The saturation field of the Kondo lattice model on the honeycomb lattice with second-neighbour bonds

Spin-½ electrons move on an infinite two-dimensional lattice with sites A and B in each cell. Each site i also has a localized spin ½, labelled i′. Each cell's bonds, with the far end's cell offset in brackets, are of two types:
  α (first neighbours): A–B, B–A(1,0), B–A(0,1), with t = 1
  β (second neighbours): A–A(1,0), B–B(1,0), A–A(0,1), B–B(0,1), A–A(1,−1), B–B(1,−1), with t = −0.5
Each site has nine bonds.

  H = −Σ_bonds t T_ij + Σ_sites J_K S_i·S_i′,

with T_ij = Σ_σ (c†_iσ c_jσ + h.c.), n_i = n_i↑ + n_i↓ and S_i the spin at i. Here J_K = −2. There is n = 1 electron per site. A field adds −ω times the total Sᶻ. What is the least ω = ω_c at which the state with all spins up is a ground state?

Bounds are rounded outwards (lower ones down, upper ones up), and Lanczos's values of Δ up. Percentages come from the printed bounds.

A lower bound on ω_c. The polarized state cannot hop, and is an eigenstate of H with energy −0.5 per site. If one flipped spin changes H by Δ, a dilute gas of them wins for ω < −Δ. Apply S⁻_A − S⁻_B, summed over the cells R with phase exp(ik·R) at k = (0, π). Lanczos's recursion from this state has the diagonal elements 1, 1, 1, 1, 1 and squared couplings 13, 292/13, 14148/949, ≈16.712. Numbers marked ≈ are rounded from exact fractions, which the later steps use. Two vectors give Δ = 1 − √(0 + 13) ≤ −2.6055, and further ones −4.9549, −5.7950 and −6.2069.
A larger basis has every configuration, up to translation, that H reaches in a few steps from a flip within one site. With 130 of them, the lowest Δ is about −4.714 at k = (0, 0), −5.873 at (0, π/2), −6.374 at (0, π), −6.046 at (π/3, −π/3), −6.032 at (2π/3, −2π/3), −6.185 at (2π/3, 2π/3) and −6.323 at (π, π/2). At k = (0, π) the proved bounds are:
steps | configurations | ω_c is at least
1 | 22 | 4.0199
2 | 64 | 5.7881
3 | 130 | 6.3742
4 | 220 | 6.6240
6 | 472 | 6.8229
8 | 820 | 6.8978
The flip can also fall apart. A hole at k = (0, 0) changes H by at most −5.5000, and a distant down electron at k = (0, π) by at most −1.5000, so ω_c ≥ 7, which is better.

An upper bound. Spread the terms of one cell of H − ωSᶻ − μ Σ n_i over equivalent places in a cluster operator h, or in several (I, II, …). The whole is then a positive sum of symmetric copies of these, so if all spins up is lowest in each, it is an exact ground state. The table has the least ω for which this was proved, with each type of term's total shared equally and with the shares optimized. In equal sharing, each of several clusters counts once for every symmetric copy that it has per cell. All sites are equivalent. Sites are named by position, so B10 is site B of cell (1,0).
row | sites | bonds | equal weights | optimized | excess over 7 | seconds
(a) | A00 B00; A00 A01 | 1α; 1β | 17.028 | 11.042 | 58% | 0.1
(b) | A00 B00 A01 | 2α 1β | 9.685 | 8.411 | 20% | 0.2
(c) | A00 B00 A01 A10 | 3α 3β | 7.032 | 7.032 | 0.46% | 0.4

Row (a), with sites numbered from 1 as listed, has bonds α 12 in I and β 12 in II. At ω = 11.05 and μ = 0, take
  h on I = −3 T_12 − 1.404(S_1·S_1′ + S_2·S_2′)/2 − 11.333(Sᶻ_1 + Sᶻ_2)/2 − 7.738(Sᶻ_1′ + Sᶻ_2′)/2.
  h on II = 3 T_12 − 2.596(S_1·S_1′ + S_2·S_2′)/2 − 10.767(Sᶻ_1 + Sᶻ_2)/2 − 14.362(Sᶻ_1′ + Sᶻ_2′)/2.
All spins up has −9.8865 and −13.2135. With Sᶻ lower by ½, 1, 3/2, … the lowest levels exceed that by about 0.009, 0.003, 4.02, 3.86, 8.05, 7.75, 13.41, 19.07 on I; 0.02, 0.006, 5.90, 7.12, 12.80, 14.34, 19.76, 25.13 on II. So ω_c ≤ 11.05. The table's 11.042 has a separate certificate, not shown, with less rounded coefficients.

Row (b) has bonds α 12 23, β 13. At ω = 8.42 and μ = 1.295, take
  h = −3(T_12 + T_23)/2 + 3 T_13 − 2.737(S_1·S_1′ + S_3·S_3′)/2 − 1.263 S_2·S_2′ − 1.477(n_1 + n_3)/2 − 1.113 n_2 − 13.694(Sᶻ_1 + Sᶻ_3)/2 − 3.146 Sᶻ_2 − 11.488(Sᶻ_1′ + Sᶻ_3′)/2 − 5.352 Sᶻ_2′.
All spins up has −20.43. The levels exceed that by about 0.003, 0.006, 0.01, 4.31, 5.21, 9.28, 11.01, 14.96, 16.86, 20.74, 26.86, 33.68. So ω_c ≤ 8.42. The table's 8.411 has a separate certificate.

Row (c) has bonds α 12 23 24, β 13 14 34. At ω = 7.04 and μ = 1.985, take
  h = −3(T_12 + T_23 + T_24)/3 + 3(T_13 + T_14 + T_34)/3 − 3(S_1·S_1′ + S_3·S_3′ + S_4·S_4′)/3 − S_2·S_2′ − 2.977(n_1 + n_3 + n_4)/3 − 0.993 n_2 − 10.56(Sᶻ_1 + Sᶻ_3 + Sᶻ_4)/3 − 3.52 Sᶻ_2 − 10.56(Sᶻ_1′ + Sᶻ_3′ + Sᶻ_4′)/3 − 3.52 Sᶻ_2′.
All spins up has −19.05. The levels exceed that by about 0.003, 0.004, 0.006, 0.009, 3.50, 3.51, 7.01, 7.02, 10.53, 10.55, 14.06, 14.09, 17.61, 21.12, 24.64, 28.16. So ω_c ≤ 7.04. The table's 7.032 has a separate certificate.

Result: 7 ≤ ω_c ≤ 7.032. So no larger complex can lie more than 0.032 per flip below the best of the trial states. The upper bound comes from the separate certificate for row (c).